Is there a bond in the 10mσ state of LiH³⁺?

An electron in ℝ³ has H = −½Δ − 3/r_A − 1/r_B in atomic units, with A and B fixed R apart. In ξ = (r_A+r_B)/R and η = (r_B−r_A)/R, the level that becomes 10m in the united atom, 10mσ, has axial angular momentum m = 0, no node in ξ and 9 nodes in η. With its energy E(R), does W = E + 3/R have a well, or dip under its limit at infinite R?

Bounds are rounded outwards (lower ones down, upper ones up), with the well's depth rounded down and distances after "good to" up. The percentage comes from the printed numbers.

The levels 1sσ, 2pσ, … differ only in η nodes and never cross. At large R the first 9 go to A's n = 1 to 7 and B's n = 1 to 2, so 10mσ ends at −9/128 on A, with n = 8 and parabolic numbers n₁ = 0, n₂ = 7. There W ≈ −9/128 + 2/R − 28/R² − 2464/(3R³) (uncertified), which repels at long range through the charges 1 and 2 of the fragments.

With E = −2p²/R², 2r_Ar_B(H−E) is the sum of X = −∂(ξ²−1)∂ + p²(ξ²−1) − 4Rξ on ξ > 1 and Y = −∂(1−η²)∂ + p²(1−η²) − 2Rη on |η| < 1. X's lowest eigenvalue α and Y's tenth β grow with p and cancel at the level, so 10mσ lies above a trial energy exactly when α + β > 0 there. On Laguerre and Legendre series, X and Y are diagonal plus a sum of squares. Dropping the squares beyond a cut gives exact floors under α and β, and zeroing the coefficients beyond it gives ceilings.
An uncertified scan of the curve suggests three distances, and their energies the trial value W = −0.063, where p² = 1.5R + 0.0315R²:
R = 40, p² ≈ 110.40: α ≥ −148 and β ≥ 155, so α + β ≥ 7.
R = 60, p² ≈ 203.40: α ≤ −220 and β ≤ 218, so α + β ≤ −2.
R = 80, p² ≈ 321.60: α ≥ −294 and β ≥ 296, so α + β ≥ 2.
So W is under −0.063 at 60 but above it at 40 and 80, and has a minimum between. Shorter cuts at N Laguerre and L Legendre terms show how many that takes:
N | L | W(40) ≥ | W(60) ≤ | W(80) ≥ | well? | time
2 | 11 | −0.1499 | −0.0365 | −1.3302 | undecided | 6 ms
2 | 13 | −0.0953 | −0.0494 | −0.7778 | undecided | 6 ms
2 | 15 | −0.0629 | −0.0570 | −0.2839 | undecided | 7 ms
2 | 17 | −0.0606 | −0.0622 | −0.1488 | undecided | 7 ms
2 | 19 | −0.0594 | −0.0644 | −0.1060 | undecided | 8 ms
3 | 21 | −0.0481 | −0.0649 | −0.0607 | yes | 7 ms

Closer triples narrow it. W(58) is at least 0.00021 under W(56) and 9.7×10⁻⁵ under W(60). W(58.4) is at least 1.0×10⁻⁶ under W(58.2) and 2.1×10⁻⁶ under W(58.6). W(58.36) is at least 2.3×10⁻⁸ under W(58.34) and 8.6×10⁻⁹ under W(58.38). So a minimum lies within 0.02 of 58.36, where W ≤ −0.06506.

Here are more enclosures along 10mσ. The kinetic energy T, and W's slope, which the virial theorem gives as −(W+T)/R from unrounded values, are uncertified.
R | E | W + 9/128 | T | slope
35 | [−0.1169, −0.1168] | [0.0391, 0.0393] | 0.181 | −0.0043
47 | [−0.1236, −0.1235] | [0.0105, 0.0107] | 0.109 | −0.0010
58 | [−0.1168, −0.1167] | [0.0052, 0.0054] | 0.0668 | −2.9×10⁻⁵
73 | [−0.1030, −0.1029] | [0.0084, 0.0086] | 0.0466 | 0.00021
93 | [−0.0914, −0.0913] | [0.0111, 0.0113] | 0.0512 | 8.6×10⁻⁵
132 | [−0.0800, −0.0799] | [0.0130, 0.0132] | 0.0675 | −7.8×10⁻⁵
150 | [−0.0786, −0.0785] | [0.0117, 0.0119] | 0.0683 | −6.5×10⁻⁵

To cover the gaps between these points, note that the product RE falls as R grows, with slope −T. So a floor under E at R keeps W ≥ −0.072 inwards as far as (RE + 3)/(−0.072):
E(132) ≥ −0.08 gives RW ≥ −7.56, good to 105.
E(105) ≥ −0.0869 gives RW ≥ −6.1245, good to 86.
E(86) ≥ −0.0948 gives RW ≥ −5.1528, good to 72.
E(72) ≥ −0.1038 gives RW ≥ −4.4736, good to 62.2.
E(62.2) ≥ −0.1128 gives RW ≥ −4.01616, good to 55.8.
E(55.8) ≥ −0.1186 gives RW ≥ −3.61788, good to 50.3.
E(50.3) ≥ −0.1222 gives RW ≥ −3.14666, good to 43.8.
E(43.8) ≥ −0.125 gives RW ≥ −2.475, good to 34.4.
E(34.4) ≥ −0.116 gives RW ≥ −0.9904, good to 14.
E(14) ≥ −0.0831 gives RW ≥ 1.8366, good to 0.
That is 10 steps. W ≥ −0.0665 takes 21 steps (0.2 s). W ≥ −0.0653 takes 45 steps (0.4 s).

So the least W for R ≤ 132 is in [−0.0653, −0.06506], a gap of 3.1% of the depth 0.00780 that comes next. Leaving the well outwards costs at least 0.00780 hartree, as W(132) ≥ −0.05726. Its bottom is at least 0.0050 above −9/128, so this well is only metastable.